Three proposed lower bounds for masses 5, 1 and 1 and charges −1, −1/2 and 2

In the 3D continuum (ħ = 1), three particles with masses 5, 1 and 1 and charges −1, −1/2 and 2 have
H = p₁²/10 + p₂²/2 + p₃²/2 + 1/(2r₁₂) − 2/r₁₃ − 1/r₂₃.
E is the bottom of the spectrum at zero total momentum, with no exchange symmetry imposed.
Test these claims.
(a) Give each attracted particle half of p₃²/2, for reduced masses 10/7 and 2/3, and drop the repulsion: E ≥ −(10/7)·2²/2 − (2/3)·1²/2.
(b) Particle 1 has at least −5/3, and screens particle 2's attraction from 1 to 1/2, so E ≥ −5/3 − (1/2)·(1/2)²/2.
(c) With reduced masses the bare state is exp(−5r₁₃/3 − r₂₃/2), where ⟨r₁₂⟩ ≤ 3.167. Bazley's projection gives E ≥ −23/12 + min((1/2)/3.167, 3/16).

Final and intermediate bounds are rounded outwards (lower ones down, upper ones up) unless marked otherwise, with their coefficients rounded in the safe direction and the masses around a fixed centre up. Gaps come from the printed bounds.

1. A trial state. Any state's mean energy bounds E from above. Put r₁₂ = x + y, r₁₃ = x + z, r₂₃ = y + z, with volume r₁₂r₁₃r₂₃ dx dy dz. For the weight exp(−αx − βy − γz), let Π = αβγ. In units of 1/Π³, the overlap (the integral of 1) is 2(α + β + γ)(αβ + αγ + βγ) − 4Π, and the integral of 1/r₁₂ is 2α²β² + (α + β + γ)Π. By parts, ψ = e^(−F) has ⟨p²⟩ = ⟨∇²F⟩/2. Take ψ = exp(−r₁₂ − 13r₁₃/2 − r₂₃/2).
ψ² has (α, β, γ) = (15, 3, 14), Π = 630 and overlap 2·32·297 − 4·630 = 16488. 1/r₁₂ gives 2·45² + 20160 = 24210, 1/r₁₃ gives 2·210² + 20160 = 108360 and 1/r₂₃ gives 2·42² + 20160 = 23688.
Then p₁² gives 24210 + (13/2)·108360 = 728550, p₂² gives 24210 + (1/2)·23688 = 36054 and p₃² gives (13/2)·108360 + (1/2)·23688 = 716184. The kinetic energy is 0.1·728550 + (1/2)·36054 + (1/2)·716184 = 448974 and the net attraction is −(1/2)·24210 + 2·108360 + 23688 = 228303.
Multiplying the exponents by λ gives ⟨H⟩ ≤ 27.2304λ² − 13.8466λ. At λ ≈ 0.2542, E ≤ −13.8466²/(4·27.2304) ≤ −1.7602.

2. A bound that holds. Since p₃² = (p₁ + p₂)² = 3p₁²/8 − 0.6p₂² + 1.6((5/8)p₁ + p₂)², the kinetic energy is at least that of masses 1.74 and 5/2 around a fixed centre. Without 1/(2r₁₂) the ground state is exp(−3.48r₁₃ − 5r₂₃/2), at −3.48 − 5/4 = −4.73, and the next level is 15/16 higher. The bare ground state has ⟨r₁₂⟩ = 3/6.96 + 3/5 − (3·3.48² + 7·3.48·(5/2) + 3·(5/2)²)/(2·5.98³) ≤ 0.7599, so by Cauchy–Schwarz 1/(2r₁₂) is at least (1/2)/0.7599 times its projector. That lifts this one state and leaves the next level where it is.
E ≥ −4.73 + min((1/2)/0.7599, 15/16) ≥ −4.0721.

3. The claims.
(a) comes to −3.1905 (rounded down), and is sound. The two atoms don't commute, but a sum of operators is at least the sum of their minima.
(b) comes to −1.7292 (rounded down), and is false: the trial state lies at least 0.031 below it. By Newton's theorem 1/(2r₂₃) is the most that a spherical cloud can repel, so this is an upper bound.
(c) comes to −1.7588 (rounded down), and is false: the trial state lies at least 0.0014 below it. That state isn't an eigenfunction without repulsion. The term p₁·p₂ takes both signs, and a correlated state can make it negative.

Result: −3.1905 ≤ E ≤ −1.7602. Relative to the trial state's total binding, 1.7602, the gaps are 131% (Bazley) and 81.3% (claim (a)).